Rabi model: lowest level of a sector

A doublet (σz = ±1, σ₊ = σ₋† = |↑⟩⟨↓|) couples to an untruncated oscillator a. In units of a's quantum,
H = a†a + 2.5σz + 0.6(a + a†)(σ₊ + σ₋).
Enclose the lowest energy E among the states that H connects to |0,↓⟩ (no quanta).

Bounds are rounded outwards (lower ones down, upper ones up). Gaps, misses and percentage errors come from the printed numbers.

aσ₊ annihilates |0,↓⟩, and a†σ₊ and a†σ₋ alternately generate |0,↓⟩, |1,↑⟩, |2,↓⟩, |3,↑⟩, |4,↓⟩, …. In this chain d(n) = ⟨n|H|n⟩ and β(n) = ⟨n−1|H|n⟩², counting sites from 0.
|2j,↓⟩: d(2j) = 2j − 2.5, β(2j) = 0.36(2j).
|2j+1,↑⟩: d(2j+1) = (2j+1) + 2.5 = 2j + 3.5, β(2j+1) = 0.36(2j+1).
Thus d = −2.5, 3.5, −0.5, 5.5, 1.5, 7.5, 3.5, 9.5, … and β = 0, 0.36, 0.72, 1.08, 1.44, 1.8, 2.16, 2.52, ….

For any weight q > 0, a link can lower the energy by at most qψ(n)² + (β/q)ψ(n−1)², by a completed square. So H ≥ diag R, with R(n) = d(n) − q(n) − β(n+1)/q(n+1) and q(0) = 0. The weights q(2j) = 2j and q(2j+1) = 2j+1 give
R(2j) = 2j − 2.5 − 2j − 0.36 = −2.86,
R(2j+1) = 2j + 3.5 − (2j+1) − 0.36 = 2.14.
So R = −2.86, 2.14, −2.86, 2.14, −2.86, … and E ≥ R(0) = −2.86.

Now keep sites 0 to 3 exact. For the tail, q(2j) = 0.8(2j) and q(2j+1) = 0.8(2j+1) give
R(2j) = 2j − 2.5 − 0.8(2j) − 0.45 = 0.4j − 2.95,
R(2j+1) = 2j + 3.5 − 0.8(2j+1) − 0.45 = 0.4j + 2.25.
Beyond site 3, R(n) ≥ R(4) = −2.15 ≥ x = −2.5634, so there the pivots of H − x, eliminated inwards by p(n) = d(n) − x − β(n+1)/p(n+1), are at least q(n). From q(4) = 3.2, rounding down:
p(3): 8.0634 − 1.44/3.2 → 7.6134
p(2): 2.0634 − 1.08/7.6134 → 1.9215
p(1): 6.0634 − 0.72/1.9215 → 5.6886
p(0): 0.0634 − 0.36/5.6886 → 0.0001
All are positive, so E ≥ −2.5634. The state ψ = (200, −21, 9, −1) has Σψ² = 40523 and Σdψ² = −100000 + 1543.5 − 40.5 + 5.5 = −98491.5, and the links subtract 2(4200√0.36 + 189√0.72 + 9√1.08) ≥ 5379.4, so ⟨H⟩ ≤ (−98491.5 − 5379.4)/40523 ≤ −2.5632.

The coupling lowers the level by S = d(0) − E ≈ 0.0633. Each row is a separate certificate, whose pivots keep more digits than the worked ones.
last site kept | lower (pivots) | upper (chain cut there) | gap/S | time
1 | −2.5642 | −2.5594 | 0.076 | 3 ms
2 | −2.5641 | −2.5630 | 0.017 | 3 ms
3 | −2.563285 | −2.563267 | 2.8e-4 | 3 ms
4 | −2.5632829 | −2.5632811 | 2.8e-5 | 3 ms
5 | −2.563281774 | −2.563281741 | 5.2e-7 | 3 ms

The bound −2.86 misses by 469% of S, of which 19% is ⟨R⟩ − R(0) and 81% the dropped squares. Uncertified, ⟨a†a⟩ ≈ 0.0154 and ⟨σz⟩ ≈ −0.978.

Second-order perturbation theory about site 0 gives −2.5 − 0.36/6 ≈ −2.5600, which is too high by 5.2% of S. Fourth order adds (0.36/6²)(0.36/6 − 0.72/2) ≈ −0.0030, and the sum, −2.5630, is too high by 0.45% of S. Without the odd links (rotating-wave approximation) the lowest level is the unpaired |0,↓⟩, at −2.5, which is too high by 100% of S.

With the couplings scaled by λ, new round weights, and the miss and S taken from each row's upper bound:
λ | bound from the least R | E | its miss/S
0.25 | −2.52250 | [−2.50377, −2.50376] | 498%
0.5 | −2.5900 | [−2.5152, −2.5151] | 496%
1.5 | −3.310 | [−2.654, −2.653] | 429%
2 | −3.940 | [−2.815, −2.814] | 359%
3 | −5.74 | [−3.79, −3.78] | 153%